Delsarte–Yudin bounds for 55 particles on the sphere S² with the double-Gaussian potential exp(−2.5r²) − 0.5 exp(−7.5r²)

N = 55 classical particles lie on the unit sphere in ℝ³, and r is the chord between two. The energy E sums exp(−2.5r²) − 0.5 exp(−7.5r²) over all 1485 pairs, and E₀ is its minimum. Particles may coincide.

Bounds are rounded outwards (lower ones down, upper ones up). Gaps and the slack on the trial come from the printed bounds, and shares of the slack are rounded so that they add up.

Write exp(−2.5r²) − 0.5 exp(−7.5r²) as f(t), with t = x·y = 1 − r²/2. The zonal polynomials of S² are P₁ = t, P₂ = (3t² − 1)/2, P₃ = (5t³ − 3t)/2, P₄ = (35t⁴ − 30t² + 3)/8, P₅ = (63t⁵ − 70t³ + 15t)/8, … By the addition theorem, each structure factor S_k = 1 + (2/55) Σ_pairs P_k(t) is a sum of squares. For h = Σ c_k P_k,
E = 1512.5 c₀ − 27.5 h(1) + Σ_pairs (f − h) + 27.5 Σ_(k≥1) c_k S_k,
so E₀ ≥ 1512.5 c₀ − 27.5 h(1) if h ≤ f and c₁, c₂, … ≥ 0. Numerically f = 0.0833 + 0.193 P₁ + 0.192 P₂ + 0.119 P₃ + 0.0393 P₄ − 0.0107 P₅ − 0.0297 P₆ − 0.0299 P₇ + … The negative P₅ term rules out h = f.

Linear programs find h, and interval arithmetic proves h ≤ f. The dual optimum (uncertified) gives a particle w partners at each contact point t, and its first negative S_k shows the least degree worth trying next.
degree | t (w) with w ≥ 0.01 | f(t) | lower bound | next S_k ≤ −0.002 (k ≤ 30) | seconds
1 | −0.019 (54) | 0.006 | 9.1 | S₂ = −26 | 0.06
2 | −1 (13.5), 0.308 (40.5) | 5×10⁻⁵, 0.031 | 35.0 | S₃ = −28 | 0.06
3 | −0.586 (26.9), 0.547 (27.1) | 0.0004, 0.103 | 76.9 | S₄ = −19 | 0.09
4 | −1 (4.6), −0.442 (23.1), 0.452 (22.8), 1 (3.5) | 5×10⁻⁵, 0.001, 0.064, 0.5 | 89.377 | S₅ = −0.61 | 0.07
5 | −1 (4.6), −0.447 (22.9), 0.447 (22.9), 1 (3.6) | 5×10⁻⁵, 0.001, 0.063, 0.5 | 89.381 | – | 0.07

The best of 300 descents puts the particles on 12 sites, to within r = 0.02: 7 sites holding 5 and 5 sites holding 4. Between sites t runs from −0.999 to 0.504. Its S_k start 0.020, 0.0078, 0.025, 0.035, 0.77, 23, 0.23. Its verified energy gives 89.381 ≤ E₀ ≤ 89.769. Random positions average 123.74, so the correlation energy (the amount that the upper bound saves) is 33.97. Relative to the correlation energy, the gap is 237% at degree 1, 161% at 2, 38% at 3, 1.2% at 4 and 1.1% at 5.

A short certificate is exactly
h = 0.068179 + 0.15976 P₁ + 0.15366 P₂ + 0.09022 P₃ + 0.02818 P₄,
with h ≤ f proved on 16 subintervals. It has h(1) = 0.499999 against f(1) = 0.5, so E₀ ≥ 89.370. Its slack on the trial is 0.399. From unrounded values, the S_k supply 53.3% of that, including S₁ (22.4%), S₂ (8.2%), S₃ (15.9%) and S₄ (6.8%). The table shares out the rest, assigning the trial's pairs to the nearest local minimum of f − h.
t | P₁, P₂, P₃, P₄ | f | h | pairs | share of slack
−1 | −1, 1, −1, 1 | 0.000045 | 0.000039 | 125 | 4.8%
−0.442 | −0.442, −0.207, 0.447, −0.191 | 0.000739 | 0.000732 | 628 | 14.0%
0.453 | 0.453, −0.192, −0.447, −0.21 | 0.064757 | 0.064755 | 632 | 27.9%
1 | 1, 1, 1, 1 | 0.500000 | 0.499999 | 100 | under 0.1%

The same h gives E₀ ≥ 0.0340895N² − 0.2499995N for every N.
N | lower | trial's sites × occupancy | upper
53 | 82.507 | 5×5 + 7×4 | 82.916
54 | 85.905 | 6×5 + 6×4 | 86.379
55 | 89.370 | 7×5 + 5×4 | 89.769
56 | 92.904 | 1×6 + 6×5 + 5×4 | 93.580
57 | 96.506 | 2×6 + 5×5 + 5×4 | 97.342

Must particles come close? If all pairs have r ≥ r₀, h ≤ f is only needed there, and degree 30 gives E ≥ 89.474 for r₀ = 0.02 and E ≥ 89.954 for r₀ = 0.05. The last exceeds the upper bound, so every ground state has a pair with r < 0.05.